Quantum free energy of a quartic oscillator at T = 1

With ħ and Boltzmann's constant 1, H = p²/2 + V on the whole line, and V = 2x⁴ + 2x². Bound F = −T ln Z, where Z = tr e^(−H/T).

Bounds are rounded outwards (lower ones down, upper ones up), and the gaps between them come from the printed numbers, unless stated otherwise.

Take a Gaussian state centred at 0 with variances 1/5 in x and 8/5 in p. By Wick, ⟨x⁴⟩ = 3/25 and ⟨x²⟩ = 1/5, so ⟨H⟩ = 4/5 + 6/25 + 2/5 = 36/25. The variances' product is (n + ½)² = 8/25, and that Bose occupation n gives the entropy S = (n + 1)ln(n + 1) − n ln n ≈ 0.24665. Any state has ⟨H⟩ − TS ≥ F (Gibbs–Bogoliubov), so F ≤ 1.1934.

Oscillator states |n⟩ of frequency 3 have ⟨H⟩ = (1/3)n² + (5/2)n + 5/4, whose lowest values are 1.250, 4.083, 7.583, 11.750, 16.583. By Peierls's inequality their Boltzmann factors sum to at most Z, so all those with n ≤ 39 together give F ≤ 1.1912.

From below, V = 3x² − 1/8 + P with P = 2(x² − 1/4)² ≥ 0. Dropping P lowers every level, and leaves a harmonic well with floor −1/8 and ω² = 6. The floor plus T ln(2 sinh(ω/2T)), about −0.12500 + 1.13445, gives F ≥ 1.0094.

Golden–Thompson, tr e^(A+B) ≤ tr e^A e^B, puts F above its classical value: Z ≤ √(T/2π) ∫e^(−V/T). The first factor is 0.398942, and interval arithmetic puts the integral at most 1.05099, so F ≥ 0.8692. Keeping ω²x²/2 with the kinetic energy, for ω = 8/3, Mehler's kernel gives Z ≤ √(ω/(2π sinh(ω/T))) ∫exp((κx² − V)/T) with κ = ω²/2 − Tω tanh(ω/2T) ≈ 1.235. The first factor is 0.24345, and with κ unrounded the integral is at most 1.29281, so F ≥ 1.1560.

Jensen's inequality for paths about their centroid (Feynman–Hibbs) smears V with variance 1/(12T) = 1/12 into 2x⁴ + 3x² + 5/24. The same formula then bounds Z from below, with an integral of at least 0.7488, so F ≤ 1.2083. Binding paths to their centroid with frequency ω = 3 (Feynman–Kleinert) cuts the variance to v = (T/ω²)(u coth u − 1) ≈ 0.073021, where u = ω/2T, and adds T ln(sinh u/u) − ω²v/2 ≈ 0.02172. The potential is then about 2x⁴ + 2.876x² + 0.1998. Unrounded, it gives an integral of at least 0.7665, so F ≤ 1.1849.

Another split, picked for its gap in a larger basis, is V = 8x² − 9/2 + P with P = 2(x² − 3/2)². Now keep P, and let Π project on the harmonic well's lowest states. The levels of ΠHΠ bound F from above. Replacing P by the smaller PΠ(ΠPΠ)⁻¹ΠP (Bazley–Fox) bounds it from below, and changes only finitely many harmonic levels, so the rest sum exactly. Gaps are relative to the estimated mean energy above V's minimum, Δ ≈ 1.41.
states | F ≥ | F ≤ | gap/Δ | time
2 | 1.132 | 1.289 | 11% | <0.01 s
4 | 1.18123 | 1.18213 | 0.064% | <0.01 s
6 | 1.18130 | 1.18166 | 0.026% | <0.01 s
8 | 1.1813457 | 1.1813528 | 0.00050% | <0.01 s
12 | 1.1813466 | 1.1813468 | 1.4×10⁻⁵% | <0.01 s
With 8 states the first levels lie in [1.2418, 1.2419], [4.0519, 4.0520], [7.3968, 7.3978], [11.1150, 11.1159], [15.12, 15.23]. With the first split, 12 states would leave an unrounded gap of 0.00050% of Δ.

These are the bounds on F over a range of temperatures, with each simple method's parameters chosen anew.
T | harmonic: F ≥ | classical: F ≥ | Mehler: F ≥ | 12 states | Gaussian: F ≤ | Peierls: F ≤ | Hibbs: F ≤ | Kleinert: F ≤
4 | −1.804 | −1.333 | −1.220 | [−1.201, −1.199] | −1.109 | −1.149 | −1.198 | −1.199
2 | 0.425 | 0.517 | 0.696 | [0.717, 0.718] | 0.749 | 0.741 | 0.724 | 0.720
1 | 1.009 | 0.869 | 1.156 | [1.181, 1.182] | 1.194 | 1.192 | 1.209 | 1.185
1/2 | 1.096 | 0.749 | 1.208 | [1.240, 1.241] | 1.248 | 1.249 | 1.386 | 1.246
1/4 | 1.103 | 0.536 | 1.194 | [1.241, 1.242] | 1.250 | 1.249 | 1.993 | 1.249